Weighted clusters for the transverse-field Ising ferromagnet on the square-hexagon-dodecagon lattice with the diameters of its hexagons, J = (−1, −1, −1, −1), h = 3

Spins 1/2 with Pauli matrices X, Y, Z sit on the infinite square-hexagon-dodecagon lattice with the diameters of its hexagons. Its 2D cell has twelve sites (A1 to A12), and A8(0,1) is A8 shifted by (0,1) cells. Each cell's 24 bonds form four symmetry classes:
class 1, J₁ = −1: A1–A12, A2–A7, A3–A11, A4–A5, A6–A10, A8–A9 (making dimers)
class 2, J₂ = −1: A1–A8(0,1), A2–A4, A3–A6(1,0), A5–A7, A9–A12(0,−1), A10–A11(−1,0) (making dimers)
class 3, J₃ = −1: A1–A2, A3–A7, A4–A10, A5–A9, A6–A8, A11–A12 (making dimers)
class 4, J₄ = −1: A1–A3, A2–A11, A4–A8, A5–A6, A7–A12, A9–A10 (diameters, making dimers)
H = Σ J ZᵢZⱼ − h Σ Xᵢ counts each bond once, with h = 3. Bound the ground-state energy per site, e.

Bounds are rounded outwards (lower ones down, upper ones up), and a tiny safety margin can shift even round values. Unless stated otherwise, gaps and percentages come from the printed numbers.

Let z₁, z₂, z₃, z₄ be the means of ⟨ZZ⟩ over each class and x that of ⟨X⟩ over the sites. Then e = −0.5 z₁ − 0.5 z₂ − 0.5 z₃ − 0.5 z₄ − 3x. A site's X term anticommutes with its half of its bonds, of norm 2. Their squares add, so e ≥ −√(3² + 2²) ≥ −3.6056.

Any state bounds e from above. These repeat a unit along the given cell vectors, perhaps with commuting or disjoint gates on top, so that interval arithmetic can evaluate them on the infinite lattice.
optimized unit | repeated by | e ≤
twelve unentangled spins | (1,0) (0,1) | −3.125 + 10⁻⁶
twelve spins with 24 commuting gates exp(−iθSᶻSᶻ), one a bond, in local axes | (1,0) (0,1) | −3.1802
one 12-site cluster | (1,0) (0,1) | −3.1792
two 12-site clusters joined by four 4-site gates | (1,0) (1,−2) | −3.1965

For Anderson's cluster bound, spread one cell's total couplings, −6 for z₁, −6 for z₂, −6 for z₃, −6 for z₄ and −36 for x, over the matching terms in a cluster, to make an operator W. Averaged over its symmetry copies, ⟨W⟩ = 12e in the ground state, so e ≥ λ/12 for its lowest eigenvalue λ. The weights can be tuned, and other terms added with weights that cancel over equivalent places, since neither changes that average. These are five of 35 clusters tried with tuned weights, each the best trade-off of bound and simplicity in its size range, except III, picked as a weaker contrast:
I, A1 with its four neighbours and two further sites: A1, A12, A2, A8(0,1), A3, A11, A4
II, a square with four of its six neighbours: A1, A2, A7, A3, A11, A12, A4, A5
III, a square with four of its eight neighbours: A1, A12, A9(0,1), A8(0,1), A2, A11, A5(0,1), A6(0,1)
IV, a square with four of its six neighbours and two further sites: A1, A2, A7, A3, A11, A12, A4, A5, A9, A10
V, a square with its eight neighbours: A1, A12, A9(0,1), A8(0,1), A2, A11, A5(0,1), A6(0,1), A3, A7, A4(0,1), A10(0,1)

The table has certified lower bounds on e, with the number of free weights in brackets. The gap is from a row's best bound to the best trial state's energy, relative to that energy's magnitude, 3.1965.
cluster | sites | bonds by class | equal weights | tuned weights | added pair terms | added three-site terms | gap | seconds
I | 7 | 2+2+2+2 | −3.3576 | −3.2723 (10) | −3.2585 (36) | −3.2573 (138) | 1.9% | 2
II | 8 | 4+2+3+3 | −3.2935 | −3.2564 (7) | −3.2514 (21) | −3.2513 (74) | 1.7% | 2
III | 8 | 2+2+4+2 | −3.3393 | −3.3194 (1) | none free | none free | 3.8% | 0.2
IV | 10 | 4+2+5+4 | −3.3072 | −3.2453 (10) | −3.2356 (37) | −3.2355 (181) | 1.2% | 42
V | 12 | 6+2+6+6 | −3.3002 | −3.2320 (5) | −3.2260 (17) | not run | 0.92% | 2
On V, tuned weights close 66% of the gap from −3.3002 and added pair terms 5.8%. The 7 sites of I beat the 8 of III by 0.0621.

Number the sites of V from 1 to 12. Each row's terms share its weight evenly.
for | terms | equal weight | mean in a ground state of that W | tuned weight
z₁ | 1–2, 3–4 | −2 | 0.435 | −5.4
z₁ | 5–10, 6–9, 7–11, 8–12 | −4 | 0.267 | −0.6
z₂ | 1–4, 2–3 | −6 | 0.564 | −6
z₃ | 1–5, 2–6, 3–7, 4–8 | −4 | 0.310 | −5.6
z₃ | 9–10, 11–12 | −2 | 0.267 | −0.4
z₄ | 1–9, 2–10, 3–12, 4–11 | −4 | 0.310 | −5.6
z₄ | 5–6, 7–8 | −2 | 0.267 | −0.4
x | 1, 2, 3, 4 | −12 | 0.746 | −28.4
x | 5, 6, 7, 8 | −12 | 0.907 | −3.8
x | 9, 10, 11, 12 | −12 | 0.907 | −3.8
Equal weights let x be 0.746 on site 1 but 0.907 on the equivalent site 9. Tuning gives these two terms the weights −7.1 and −0.95, and both means become 0.861 in a mixture of the tuned W's lowest states. With these rounded weights, interval Cholesky factorization proves W ≥ −38.7843, so e ≥ −3.2321. The table's −3.2320 comes from a separate certificate, with the weights tuned to seven decimals.

That optimum still tells apart operators that the lattice makes equivalent. Added terms equalize the sets (a) and (b) in turn, each the best of up to four tried, using three of the twelve further free weights.
set | added terms | mean just before its turn | weight
(a) | Y₁Y₂, Y₃Y₄ | −0.140 | −1.4
(a) | Y₅Y₁₀, Y₈Y₁₂, Y₆Y₉, Y₇Y₁₁ | −0.108 | 1.4
(b) | Z₁Z₆, Z₂Z₅, Z₄Z₇, Z₃Z₈ | 0.259 | −0.3
(b) | Z₁Z₁₀, Z₄Z₁₂, Z₂Z₉, Z₃Z₁₁ | 0.259 | −0.3
(b) | Z₅Z₉, Z₇Z₁₂, Z₆Z₁₀, Z₈Z₁₁ | 0.306 | 0.6
The ten earlier weights are now −7.7, 1.7, −6, −5.9, −0.1, −5.9, −0.1, −32.9, −1.6, −1.5. With this rounding, W ≥ −38.7295, so e ≥ −3.2275, a gain of 0.0046. With unrounded weights, the two steps bring 73% and 27% of the gain. The table's −3.2260 comes from a separate certificate, with all 17 free weights tuned to seven decimals.

The best lower bound is the table's entry for V with added pair terms, whose certificate isn't printed. So −3.2260 ≤ e ≤ −3.1965, which is 0.0715 to 0.1010 below the unentangled state's −3.125. Quantum Monte Carlo on 768 sites at temperature 1/10 gives an uncertified −3.2039 ± 0.0007, 75% of the way from the lower bound to the upper.
uncertified mean | optimum of cluster V | best trial state | difference × coefficient in e
z₁ | 0.3244 | 0.3119 | 0.0063
z₂ | 0.3156 | 0.2721 | 0.0218
z₃ | 0.3243 | 0.3019 | 0.0112
z₄ | 0.3244 | 0.3019 | 0.0113
x | 0.8605 | 0.8676 | −0.0213
The last column adds up to 0.0293, which differs from cluster V's gap of 0.0295 owing to rounding.

Retuning cluster IV, without added terms, at other values of h gives these bounds, beside some of its uncertified means:
h | e ≥ | x
0 | −2.0001 | 0.00
1 | −2.1260 | 0.25
2 | −2.5202 | 0.55
4 | −4.1582 | 0.95
5 | −5.1183 | 0.97
7 | −7.0794 | 0.99
Used as a trial state at another h, the original ground state has energy e + (−x)(h − 3), which can't be below that row's bound. Since e ≤ −3.1965, h = 5 gives x ≤ (−5.1183 + 3.1965)/(−2) ≤ 0.961 and h = 2 gives x ≥ (−2.5202 + 3.1965)/1 ≥ 0.676.